Quenched free energy of a disordered frustrated Ising chain

Ising spins ± sit on an infinite chain. A step adds a spin, with weight x if it equals the last one, times y if it differs from the one before that. Steps are independently of type A with x = 3, B with x = 6 or C with x = 2, with probabilities 1/2, 1/4 and 1/4, and y = 4 throughout. Bound γ = lim ⟨ln Z⟩/N = −βf per step.

Bounds are rounded outwards (lower ones down, upper ones up), as are the least and greatest ratios below. Gaps come from the printed numbers.

The state is the last two spins, equal or not. From the old state (row) to the new (column), the transfer matrices are A = [3 4; 12 1], B = [6 4; 24 1] and C = [2 4; 8 1].

By Jensen, averaging Z itself bounds γ from above: (1/2)A + (1/4)B + (1/4)C = [7 8; 28 2]/2 has the characteristic polynomial 2λ² − 9λ − 105 and top eigenvalue (9 + √921)/4 ≈ 9.8370, so γ ≤ 2.2862. Multiplying each type's matrix by some c > 0 only adds ⟨ln c⟩ to γ, but can improve this annealed bound (Morita). Annealing shifts the types' frequencies to 0.458, 0.354 and 0.188, and c = (8, 5, 10) counters that. It gives [98 124; 392 31]/4, with eigenvalue (129 + √198921)/8 ≈ 71.8757, and subtracting (1/2) ln 8 + (1/4) ln 5 + (1/4) ln 10 leaves γ ≤ 2.2573. Such weights on runs of 2 and 3 steps give 2.25693 and 2.25688. From below, ln Z is convex in the entries' logarithms, so each entry may be replaced by its geometric mean: [3.2237 4; 12.895 1] has eigenvalue 9.3793, and γ ≥ 2.2385.

End the product of matrices with the column e = (2, 3), which doesn't change γ. A step M after the k steps W multiplies Z by a weighted mean of the ratios of WMe's components to We's, whatever came earlier. So the mean logarithms of the least and greatest ratio bound γ.
k = 0: Ae = (18, 27): 9; Be = (24, 51): 12 to 17; Ce = (16, 19): 19/3 to 8. So (1/2) ln 9 + (1/4) ln 12 + (1/4) ln(19/3) ≤ γ ≤ (1/2) ln 9 + (1/4) ln 17 + (1/4) ln 8, or 2.181 ≤ γ ≤ 2.327.
k = 1: AAe = (162, 243): 9; ABe = (276, 339): 113/9 to 46/3; ACe = (124, 211): 62/9 to 211/27; BAe = (216, 459): 9; BBe = (348, 627): 209/17 to 29/2; BCe = (172, 403): 43/6 to 403/51; CAe = (144, 171): 9; CBe = (252, 243): 243/19 to 63/4; CCe = (108, 147): 27/4 to 147/19. So 2.214 ≤ γ ≤ 2.294.
k = 2: AAAe = (1458, 2187): 9; AABe = (2184, 3651): 364/27 to 1217/81; AACe = (1216, 1699): 6.991 to 608/81; ABAe = (2484, 3051): 9; ABBe = (3552, 4803): 296/23 to 14.169; ABCe = (2128, 2467): 7.277 to 532/69; ACAe = (1116, 1899): 9; ACBe = (1728, 3267): 432/31 to 15.484; ACCe = (912, 1443): 6.838 to 228/31; BAAe = (1944, 4131): 9; BABe = (3012, 6963): 251/18 to 15.170; BACe = (1588, 3187): 6.943 to 397/54; BBAe = (3132, 5643): 9; BBBe = (4596, 8979): 383/29 to 14.321; BBCe = (2644, 4531): 7.226 to 661/87; BCAe = (1548, 3627): 9; BCBe = (2484, 6291): 621/43 to 15.611; BCCe = (1236, 2739): 6.796 to 309/43; CAAe = (1296, 1539): 9; CABe = (1908, 2547): 53/4 to 283/19; CACe = (1092, 1203): 401/57 to 91/12; CBAe = (2268, 2187): 9; CBBe = (3204, 3411): 89/7 to 379/27; CBCe = (1956, 1779): 593/81 to 163/21; CCAe = (972, 1323): 9; CCBe = (1476, 2259): 41/3 to 753/49; CCCe = (804, 1011): 337/49 to 67/9. The unrounded ratios give 2.236 ≤ γ ≤ 2.279.

Gaps are relative to the plain annealed bound's excess over the last row's midpoint, 0.0293.
k | sequences | γ ≥ | γ ≤ | gap | time
2 | 27 | 2.236 | 2.279 | 147% | <0.01 s
3 | 81 | 2.245 | 2.268 | 78% | <0.01 s
4 | 243 | 2.251 | 2.263 | 41% | <0.01 s
5 | 729 | 2.2535 | 2.2599 | 22% | <0.01 s
6 | 2,187 | 2.2552 | 2.2586 | 12% | 0.01 s
7 | 6,561 | 2.2559 | 2.2578 | 6.5% | 0.04 s
8 | 19,683 | 2.25639 | 2.25735 | 3.3% | 0.1 s
10 | 177,147 | 2.25672 | 2.25700 | 0.96% | 1 s

The periodic chain ABCA = [6732 1896; 6948 2769] grows at 2.2730 per step, above γ. Long pure stretches, with eigenvalues 9, (7 + √409)/2 and (3 + √129)/2, give 2.2441, below γ.